Ground-state bootstrap of a soft mode with two components

On the whole of ℝ², with ħ = 1, H = ½(p_x² + p_y²) + V and
  V = −2(x² + y²) + 0.5(x² + y²)² + 2x²y² + (x + y) + 0.5x².
Bound the ground energy E₀ on both sides.

Bounds, including derived ones, are rounded outwards (lower ones down, upper ones up). Widths, growth factors and percentages come from the printed numbers, and keep two significant digits.

Expanded, V = 0.5x⁴ + 3x²y² + 0.5y⁴ − 1.5x² − 2y² + x + y. The partial derivatives of V are
  V_x = 2x³ + 6xy² − 3x + 1
  V_y = 6x²y + 2y³ − 4y + 1
Stationarity, ⟨[H, O]⟩ = 0, gives
  O = xp_x: ⟨p_x²⟩ = 2⟨x⁴⟩ + 6⟨x²y²⟩ − 3⟨x²⟩ + ⟨x⟩
  O = yp_y: ⟨p_y²⟩ = 6⟨x²y²⟩ + 2⟨y⁴⟩ − 4⟨y²⟩ + ⟨y⟩
  O = p_x: 2⟨x³⟩ + 6⟨xy²⟩ − 3⟨x⟩ + 1 = 0
  O = p_y: 6⟨x²y⟩ + 2⟨y³⟩ − 4⟨y⟩ + 1 = 0
So E₀ = ⟨ε⟩, with ε = 1.5x⁴ + 9x²y² + 1.5y⁴ − 3x² − 4y² + 1.5x + 1.5y.

Every state has ⟨O†O⟩ ≥ 0, and the ground state also has ⟨O†[H, O]⟩ ≥ 0, as O cannot lower its energy. For O = ∂_x + W, with a polynomial W, these are ⟨P⟩ ≥ 0 and ⟨N⟩ ≥ 0, where
  P = xV_x + W² − W_x, N = ½V_xx − 2WV_x + 0.5|∇W|², and likewise in the other variables.

From below:
  O = ∂_x + 0.7 + 0.9x − 0.1y − 0.2x² − 0.6xy − 0.3y²: P₁ = 2.04x⁴ + 0.24x³y + 6.48x²y² + 0.36xy³ + 0.09y⁴ − 0.36x³ − 1.04x²y − 0.42xy² + 0.06y³ − 2.47x² − 1.02xy − 0.41y² + 2.66x + 0.46y − 0.41
  O = ∂_y + 1.4 − 0.3x − 0.7x² − 1.1xy − 0.7y²: P₂ = 0.49x⁴ + 1.54x³y + 8.19x²y² + 1.54xy³ + 2.49y⁴ + 0.42x³ + 0.66x²y + 0.42xy² − 1.87x² − 3.08xy − 5.96y² + 0.26x + 2.4y + 1.96
  ε − 0.5P₁ − 0.5P₂ = 0.235x⁴ − 0.89x³y + 1.665x²y² − 0.95xy³ + 0.21y⁴ − 0.03x³ + 0.19x²y − 0.03y³ − 0.83x² + 2.05xy − 0.815y² + 0.04x + 0.07y − 0.775
This equals −1.76 + vᵀGv, where the positive pivots of G's Gaussian elimination show that it is a sum of squares:
  v = (y², xy, x², y, x, 1), G = [0.21, −0.475, 0.193, −0.015, −0.0203, −0.429; −0.475, 1.279, −0.445, 0.0203, 0.104, 1.02; 0.193, −0.445, 0.235, −0.009, −0.015, −0.445; −0.015, 0.0203, −0.009, 0.043, 0.005, 0.035; −0.0203, 0.104, −0.015, 0.005, 0.06, 0.02; −0.429, 1.02, −0.445, 0.035, 0.02, 0.985], pivots ≈ 0.21, 0.20, 0.057, 0.041, 0.040, 0.026
Hence E₀ ≥ −1.76.

From above:
  O = ∂_x + 2.7x + 0.1y: N₃ = −10.8x⁴ − 0.4x³y − 32.4x²y² − 1.2xy³ + 19.2x² + 0.6xy + 3y² − 5.4x − 0.2y + 2.15
  O = ∂_y + 0.1x + 2.5y: N₄ = −1.2x³y − 30x²y² − 0.4xy³ − 10y⁴ + 3x² + 0.8xy + 23y² − 0.2x − 5y + 1.13
  −ε − 0.15N₃ − 0.16N₄ + 0.18V_x + 0.19V_y = 0.12x⁴ + 0.252x³y + 0.66x²y² + 0.244xy³ + 0.1y⁴ + 0.36x³ + 1.14x²y + 1.08xy² + 0.38y³ − 0.36x² − 0.218xy − 0.13y² − 1.198x − 1.43y − 0.1333
This equals −1.3 + vᵀGv:
  v = (y², xy, x², y, x, 1), G = [0.1, 0.122, 0.1, 0.19, 0.16, −0.31; 0.122, 0.46, 0.126, 0.38, 0.35, −0.51; 0.1, 0.126, 0.12, 0.22, 0.18, −0.36; 0.19, 0.38, 0.22, 0.49, 0.401, −0.715; 0.16, 0.35, 0.18, 0.401, 0.36, −0.599; −0.31, −0.51, −0.36, −0.715, −0.599, 1.1667], pivots ≈ 0.10, 0.31, 0.020, 0.019, 0.010, 0.027
Hence E₀ ≤ 1.3.

Give weight 1 to x and y and weight 2 to each momentum. Both conditions, for all O up to a total weight, and stationarity, for products of two such O, form a semidefinite program in the moments. Its least and greatest ⟨H⟩ bound E₀, and its duals are checked exactly. The width between the bounds is relative to the zero-point energy, E₀ − min V ≈ 2.67.

constraints | free moments | lower | upper | width | seconds
⟨V⟩ with position moments only | 14 | −3.5179 | none | — | 0.02
weight 2, without ⟨O†[H, O]⟩ ≥ 0 | 11 | −1.55 | none | — | 0.02
weight 2 (8 operators) | 17 | −1.55 | 0.68 | 0.84 | 0.04
weight 3 (16 operators) | 35 | −0.886 | −0.48 | 0.15 | 0.1
weight 4 (30 operators) | 52 | −0.84426 | −0.804 | 0.015 | 0.6
weight 5 (50 operators) | 85 | −0.8436027 | −0.84327 | 1.2×10⁻⁴ | 3
weight 6 (80 operators) | 115 | −0.84359756 | −0.8435959 | 6.2×10⁻⁷ | 11
weight 7 (120 operators) | 167 | −0.84359746 | −0.84359745 | 3.7×10⁻⁹ | 72

Trial states give E₀ ≤ −0.66 (Hartree product) and E₀ ≤ −0.84359745 (44 oscillator states a variable). The bootstrap's upper bound passes the first at weight 4.

With constraints left out at weight 5, each bound's distance from the opposite end of the best interval, [−0.84359746, −0.84359745], grows by the factor in brackets:

restriction | lower | upper
no product of two momenta | −0.84391 (×60) | −0.820 (×72)
no O above weight 2 mixes variables | −0.890 (×8800) | −0.36 (×1500)
⟨O†[H, O]⟩ ≥ 0 only to weight 4, stationarity kept | −0.84426 (×130) | −0.804 (×120)
no O of weight 5 acts on x | −0.84401 (×79) | −0.823 (×63)
no O of weight 5 acts on y | −0.84406 (×88) | −0.818 (×78)

The same constraints bound other means. The further columns are uncertified.

mean of | certified at weight 5 | a loose optimum at weight 2, without ⟨O†[H, O]⟩ ≥ 0 | Hartree product state
x | [−0.31860, −0.31830] | −0.15 | −0.16
y | [−0.91016, −0.90978] | −0.17 | −1.05
x² | [0.39368, 0.39398] | 0.49 | 0.22
y² | [1.17746, 1.17804] | 1.51 | 1.36
xy | [0.18493, 0.18503] | −0.022 | 0.17
x⁴ | [0.47873, 0.47926] | 0.98 | 0.14
p_x² | [1.10206, 1.10249] | 0.55 | 1.27

The variance of y is at least 0.349, so the dipole sum rule makes its polarizability at least 4 × 0.349² ≥ 0.487. A Gaussian with variances 0.19 and 0.21, centred at (−0.15, −1.1), gives E₀ ≤ −0.622, above the best upper bound by 8.3% of the zero-point energy. The harmonic approximation min V + ½Σω, with min V ≈ −3.518 and ω ≈ 2.94, 3.48, gives −0.308, which is provably too high.